Effective mass along ∇x from the ground state's density, in a tetragonal lattice with space group P4₂bc

In the infinite continuum, H = −∇² + (∇²√ρ)/√ρ has ground state √ρ, where

ρ = 1 + 0.2 C₁ + 0.15 C₂ + 0.2 C₃
C₁ = sin 2z
C₂ = cos 2x cos z − cos 2y cos z
C₃ = sin 2x sin y − sin x sin 2y

The coordinates are the phases of the reciprocal basis vectors, in which ∇² = ∂x² + ∂y² + 0.75∂z². For small k along ∇x the lowest band is φ|k|². Bound φ = m/m*, which is also a mean-field condensate's superfluid fraction at this density.

Bounds are rounded outwards (lower ones down, upper ones up). Percentages come from the printed numbers.

For periodic u, the state √ρ exp(iκ(x + u)) has energy κ²J, where J = ⟨ρ|∇(x + u)|²⟩ is a mean over the cell. The best u is exact to order κ², so φ = min J. Subdividing the cell proves 0.42 ≤ ρ ≤ 1.58, so φ ≥ 0.42. By Cauchy–Schwarz, any conserved current also gives a lower bound. A uniform one gives φ ≥ 1/⟨1/ρ⟩ ≥ 0.94, and straight streamlines (Leggett) the mean of each line's harmonic mean, φ ≥ 0.97. At fixed x, ρ averages to 1, so no u(x) improves on φ ≤ 1.

Any u has a residual r = ∇·ρ∇(x + u), and correcting it would lower J by exactly ⟨r (−∇·ρ∇)⁻¹ r⟩. Replacing ρ there by its extremes puts the minimum between J − R/0.42 and J − R/1.58, where R = ⟨r (−∇²)⁻¹ r⟩. These 25 waves are needed, with −∇²f = tf:

wave | t | mean square
f₁ = sin 2x cos z | 4.75 | 1/4
f₂ = cos 2x sin y | 5 | 1/4
f₃ = cos x sin 2y | 5 | 1/4
f₄ = sin y cos z | 1.75 | 1/4
f₅ = sin x cos y | 2 | 1/4
f₆ = sin 2x | 4 | 1/2
f₇ = sin 2x sin z | 4.75 | 1/4
f₈ = cos 2x sin y cos z | 5.75 | 1/8
f₉ = cos x sin 2y cos z | 5.75 | 1/8
f₁₀ = sin 2x cos 2y | 8 | 1/4
f₁₁ = cos 2x sin y sin 2z | 8 | 1/8
f₁₂ = cos x sin 2y sin 2z | 8 | 1/8
f₁₃ = sin 3x cos y | 10 | 1/4
f₁₄ = sin x cos 3y | 10 | 1/4
f₁₅ = sin 2x sin 3z | 10.75 | 1/4
f₁₆ = sin 2x cos 2y cos 2z | 11 | 1/8
f₁₇ = cos 3x sin 2y cos z | 13.75 | 1/8
f₁₈ = cos 2x sin 3y cos z | 13.75 | 1/8
f₁₉ = sin 4x | 16 | 1/2
f₂₀ = cos 4x sin y cos z | 17.75 | 1/8
f₂₁ = cos x sin 4y cos z | 17.75 | 1/8
f₂₂ = sin 3x cos 3y | 18 | 1/4
f₂₃ = sin 4x cos 2z | 19 | 1/4
f₂₄ = sin 4x cos 2y | 20 | 1/4
f₂₅ = sin 2x cos 4y | 20 | 1/4

∇x·∇C₁ = 0, ∇x·∇C₂ = −2 f₁ and ∇x·∇C₃ = 2 f₂ − f₃. So u = 0 has r = −0.3 f₁ + 0.4 f₂ − 0.2 f₃ and R = 0.3²×(1/4)/4.75 + 0.4²×(1/4)/5 + 0.2²×(1/4)/5 ≈ 0.01474, giving 0.964 ≤ φ ≤ 0.991, which gains nothing from below. Next vary u in f₁, f₂ and f₃.

−∇·(C₁∇f₁) = (13/8) f₇ + (25/8) f₁₅
−∇·(C₂∇f₁) = −2 f₁₀ − (11/4) f₁₆ + 2 f₁₉ + (19/8) f₂₃
−∇·(C₃∇f₁) = (3/8) f₄ − (11/8) f₉ + (27/8) f₁₇ − (35/8) f₂₀
−∇·(C₁∇f₂) = 5 f₁₁
−∇·(C₂∇f₂) = (1/2) f₄ + (3/2) f₈ − (7/2) f₁₈ + (9/2) f₂₀
−∇·(C₃∇f₂) = (1/4) f₅ − (5/4) f₁₃ − (5/4) f₁₄ + 2 f₁₉ + (9/4) f₂₂ − (5/2) f₂₄
−∇·(C₁∇f₃) = 5 f₁₂
−∇·(C₂∇f₃) = (3/2) f₉ + (7/2) f₁₇ − (9/2) f₂₁
−∇·(C₃∇f₃) = (1/4) f₅ − (1/2) f₆ + (5/4) f₁₃ − (5/4) f₁₄ − (9/4) f₂₂ + (5/2) f₂₅

With coefficients c₁, c₂ and c₃, J = 1 + 0.15 c₁ − 0.2 c₂ + 0.1 c₃ + 1.1875 c₁² + 1.25 c₂² + 1.25 c₃². Near its minimum, u = −0.063 f₁ + 0.08 f₂ − 0.04 f₃ has J ≈ 0.985263 and
r = −0.00075 f₁ − 0.001275 f₄ − 0.002 f₅ − 0.004 f₆ + 0.020475 f₇ − 0.018 f₈ − 0.008325 f₉ − 0.0189 f₁₀ − 0.08 f₁₁ + 0.04 f₁₂ + 0.03 f₁₃ + 0.01 f₁₄ + 0.039375 f₁₅ − 0.0259875 f₁₆ + 0.063525 f₁₇ + 0.042 f₁₈ − 0.0131 f₁₉ − 0.109125 f₂₀ − 0.027 f₂₁ − 0.054 f₂₂ + 0.02244375 f₂₃ + 0.04 f₂₄ + 0.02 f₂₅.
Then R ≈ 0.000457 (its largest parts being 22% from f₁₁, 18% from f₂₀ and 8.9% from f₂₂), so 0.98417 ≤ φ ≤ 0.98498. The best u has the symmetry of ∇x·∇ρ, and all such waves up to a cutoff give:

symmetrized waves in u | J ≤ | φ ≥ | φ ≤ | width/(1 − φ) | time
15 with t ≤ 5 | 0.98524 | 0.98420 | 0.98497 | 5.1% | 1 ms
33 with t ≤ 9 | 0.98510 | 0.98437 | 0.98491 | 3.5% | 1 ms
76 with t ≤ 16 | 0.98496 | 0.98453 | 0.98485 | 2.1% | 2 ms
168 with t ≤ 26.75 | 0.984766 | 0.984750 | 0.984762 | 0.079% | 3 ms
374 with t ≤ 45.75 | 0.98475862 | 0.98475770 | 0.98475838 | 0.0045% | 9 ms

So 1.01547752 ≤ m*/m ≤ 1.01547823. Second order in ρ − 1 gives 1 − 0.01474, which is provably too high, by about 3.3% of 1 − φ. Along ∇z, φ lies in [0.9776, 0.9777], so that direction is heavier.

Changing the modulation gives:

ρ | second order | certified φ
1 + 0.1 C₁ + 0.075 C₂ + 0.1 C₃ | 0.9963 | [0.9962, 0.9963]
1 + 0.15 C₂ + 0.2 C₃ | 0.9853 | [0.9849, 0.9850]
1 + 0.2 C₁ + 0.2 C₃ | 0.9900 | [0.9897, 0.9898]
1 + 0.2 C₁ + 0.15 C₂ | 0.9953 | [0.9951, 0.9952]